Testing seven moments of two boson modes

The a are boson annihilation operators. Does any state have these means?
  (a) ⟨a₂⟩ = −0.1, ⟨a₁²a₂⟩ = 0.5, ⟨a₂†a₂⟩ = 1.4, ⟨a₂†a₂²⟩ = −1.5, ⟨a₁†²a₁²⟩ = 0.7, ⟨a₂†²a₂²⟩ = 0.7, ⟨a₂†a₁²a₂⟩ = 0.5
  (b) ⟨a₂⟩ = 0.84, ⟨a₁²a₂⟩ = −0.6, ⟨a₂†a₂⟩ = 0.38, ⟨a₂†a₂²⟩ = 0.06, ⟨a₁†²a₁²⟩ = 1.06, ⟨a₂†²a₂²⟩ = 0.26, ⟨a₂†a₁²a₂⟩ = −0.1
  (c) ⟨a₂⟩ = 0.4, ⟨a₁²a₂⟩ = 0.3, ⟨a₂†a₂⟩ = 1.1, ⟨a₂†a₂²⟩ = 0.7, ⟨a₁†²a₁²⟩ = 0.1, ⟨a₂†²a₂²⟩ = 0.3, ⟨a₂†a₁²a₂⟩ = −0.1
  (d) ⟨a₂⟩ = −0.05, ⟨a₁²a₂⟩ = 0.3, ⟨a₂†a₂⟩ = 1.25, ⟨a₂†a₂²⟩ = −1, ⟨a₁†²a₁²⟩ = 0.4, ⟨a₂†²a₂²⟩ = 0.6, ⟨a₂†a₁²a₂⟩ = 0.6

(a) For A = x₁·a₂† + x₂·a₁² + x₃·a₂†a₂ with real x, every state has ⟨A†A⟩ = xᵀMx ≥ 0. Here Mᵢⱼ is the real part of ⟨Oᵢ†Oⱼ⟩, for the operators O in A. The given means are real, so the adjoint of each operator has the same mean:
  M₁₁ = 1 + ⟨a₂†a₂⟩; M₁₂ = ⟨a₁²a₂⟩; M₁₃ = ⟨a₂⟩ + ⟨a₂†a₂²⟩
  M₂₂ = ⟨a₁†²a₁²⟩; M₂₃ = ⟨a₂†a₁²a₂⟩
  M₃₃ = ⟨a₂†a₂⟩ + ⟨a₂†²a₂²⟩
With the given numbers, M = [[2.4, 0.5, −1.6], [0.5, 0.7, 0.5], [−1.6, 0.5, 2.1]]. No principal 2 × 2 minor is negative. Completing squares,
  10xᵀMx = (1/7)(5x₁ + 7x₂ + 5x₃)² + (1/854)(−137x₁ + 122x₃)² − (189/122)x₁².

The squared forms are independent, so a negative coefficient makes xᵀMx negative for some x, and no state has these means. For example, A = 2a₂† − 3a₁² + 2a₂†a₂ demands 4 + 8⟨a₂⟩ + 8⟨a₂†a₂⟩ − 12⟨a₁²a₂⟩ + 8⟨a₂†a₂²⟩ − 12⟨a₂†a₁²a₂⟩ + 9⟨a₁†²a₁²⟩ + 4⟨a₂†²a₂²⟩ ≥ 0, but 4 + 8·(−0.1) + 8·1.4 − 12·0.5 + 8·(−1.5) − 12·0.5 + 9·0.7 + 4·0.7 = −0.5.

(b) With the given numbers, M = [[1.38, −0.6, 0.9], [−0.6, 1.06, −0.1], [0.9, −0.1, 0.64]]. Completing squares,
  50xᵀMx = (3/23)(23x₁ − 10x₂ + 15x₃)² + (1/1403)(335x₂ + 61x₃)² − (2442/61)x₂².

No state has these means: A = 2a₂† + a₁² − 2a₂†a₂ demands 4 − 8⟨a₂⟩ + 8⟨a₂†a₂⟩ + 4⟨a₁²a₂⟩ − 8⟨a₂†a₂²⟩ − 4⟨a₂†a₁²a₂⟩ + ⟨a₁†²a₁²⟩ + 4⟨a₂†²a₂²⟩ ≥ 0, but 4 − 8·0.84 + 8·0.38 + 4·(−0.6) − 8·0.06 − 4·(−0.1) + 1.06 + 4·0.26 = −0.06.

(c) With the given numbers, M = [[2.1, 0.3, 1.1], [0.3, 0.1, −0.1], [1.1, −0.1, 1.4]]. Completing squares,
  10xᵀMx = (3x₁ + x₂ − x₃)² + (1/3)(6x₁ + 7x₃)² − (10/3)x₃².

No state has these means: A = a₂† − 3a₁² − a₂†a₂ demands 1 − 2⟨a₂⟩ + 2⟨a₂†a₂⟩ − 6⟨a₁²a₂⟩ − 2⟨a₂†a₂²⟩ + 6⟨a₂†a₁²a₂⟩ + 9⟨a₁†²a₁²⟩ + ⟨a₂†²a₂²⟩ ≥ 0, but 1 − 2·0.4 + 2·1.1 − 6·0.3 − 2·0.7 + 6·(−0.1) + 9·0.1 + 0.3 = −0.2.

(d) With the given numbers, M = [[2.25, 0.3, −1.05], [0.3, 0.4, 0.6], [−1.05, 0.6, 1.85]]. Completing squares,
  20xᵀMx = (1/2)(3x₁ + 4x₂ + 6x₃)² + (1/19)(−30x₁ + 19x₃)² − (261/38)x₁².

No state has these means: A = a₂† − 4a₁² + 2a₂†a₂ demands 1 + 4⟨a₂⟩ + 5⟨a₂†a₂⟩ − 8⟨a₁²a₂⟩ + 4⟨a₂†a₂²⟩ − 16⟨a₂†a₁²a₂⟩ + 16⟨a₁†²a₁²⟩ + 4⟨a₂†²a₂²⟩ ≥ 0, but 1 + 4·(−0.05) + 5·1.25 − 8·0.3 + 4·(−1) − 16·0.6 + 16·0.4 + 4·0.6 = −0.15.